Diffusion coefficient of an exclusion process with neighbour-dependent hopping

Each site of an infinite chain is empty (0) or holds a particle (1). Strings of adjacent sites change at these rates:
0100 ⇌ 0010: 4 both ways
0101 ⇌ 0011: 1 both ways
1100 ⇌ 1010: 4 both ways
1101 ⇌ 1011: 2 both ways
In equilibrium the sites are independent, and 0, 1 have probabilities 1/2, 1/2. Particles are conserved, so there is no gap: if nothing else is conserved, hydrodynamics predicts that a wave of small wave number k relaxes at the rate Dk². Bound the Green–Kubo coefficient D.

Bounds are rounded outwards (lower ones down, upper ones up). Percentages come from the printed bounds, and the one after “at least” is rounded down.

The density is 1/2, and the particle number's variance per site is χ = 1/4. By the Varadhan–Spohn formula, Dχ is the infimum of ΣPc(d + δG)². The sum is over the forward moves, of probability P, rate c and particle displacement d, and δG is the change in any weighted count G of local patterns. G = 0 gives Dχ ≤ (1/16)(4) + (1/16) + (1/16)(4) + (1/16)(2) = 11/16, so D ≤ 11/4.

Upper bounds. Let N count a pattern, with * for any site. Scaling one count optimally removes b²/A, where b = ΣPc·d·δG and A = ΣPc·δG². For G = N(11), the flux Pc splits by (d, δG) as (1, −1): 1/4, (1, 0): 3/8, (1, 1): 1/16. The best distinct gains from a pattern of up to 4 sites that contains no 0, alone or less its mirror image:
G | b | A | D ≤
N(11) | −3/16 | 5/16 | 2.300
N(1*1) | 3/16 | 21/32 | 2.536
N(111) | −3/32 | 7/32 | 2.590
N(11*1) | −1/64 | 7/32 | 2.746
N(1111) | −3/64 | 1/8 | 2.680
N(1*11) − N(11*1) | 1/32 | 55/128 | 2.741
Together, N(11) and N(1*11) − N(11*1) have A = [[40,12], [12,55]]/128 and b = (−3/16, 1/32). The weights −A⁻¹b = (171/257, −56/257) remove b·A⁻¹b, and give D ≤ 2.224.

Lower bounds. Take other reversible rates a, of either sign, on the same moves, such that forward minus backward rates in a window equal h(window less its last site) − h(window less its first). Then ΣPa·δG = 0 for every G, and Cauchy–Schwarz gives Dχ ≥ (ΣPad)²/Σ(Pa²/c).
With each rule padded to 4 sites, take a = 4 for 0100→0010, 3 for 0101→0011, 3 for 1100→1010, 2 for 1101→1011. Then h = 4[*1*] − [*11] + [1*1] − [11*], where brackets test a pattern. So Dχ ≥ (3/4)²/(69/64), and D ≥ 48/23.
With each rule padded to 6 sites, take a = 9 for 001000→000100, 8 for 001001→000101, 8 for 101000→100100, 7 for 101001→100101, 5 for 001010→000110, 6 for 001011→000111, 4 for 101010→100110, 5 for 101011→100111, 5 for 011000→010100, 4 for 011001→010101, 6 for 111000→110100, 5 for 111001→110101, 3 for 011010→010110, 4 for 011011→010111, 4 for 111010→110110, 5 for 111011→110111. Then h = 9[**1**] − [**1*1] − 4[**11*] + 2[**111] + [*1**1] + 3[*1*1*] − 2[*1*11] − 4[*11**] + 2[*111*] + [1**1*] − [1*1**] − 2[11*1*] + 2[111**]. So Dχ ≥ (11/8)²/(225/64), and D ≥ 484/225.

Optimizing over all patterns, or all such rates, within a window:
sites | independent choices of a | D ≥ | D ≤ | seconds
2 | – | – | 2.300 | <0.01
3 | – | – | 2.300 | <0.01
4 | 2 | 2.086 | 2.220 | <0.01
5 | – | – | 2.212 | 0.01
6 | 4 | 2.152 | 2.2068 | 0.03
7 | – | – | 2.2056 | 0.2
8 | 10 | 2.194 | 2.2051 | 0.7
10 | 32 | 2.2004 | – | 1

So 2.2004 ≤ D ≤ 2.2051, a width of 0.21% of the upper bound. The uncorrelated estimate G = 0 is too high by at least 24%. With the same rates at other densities (a on 8 sites, G on 7):
density | bound from G = 0 | D ≥ | D ≤
1/10 | 3.710 | 3.533 | 3.536
1/4 | 3.313 | 2.912 | 2.920
3/4 | 2.313 | 1.922 | 1.927
9/10 | 2.110 | 1.937 | 1.938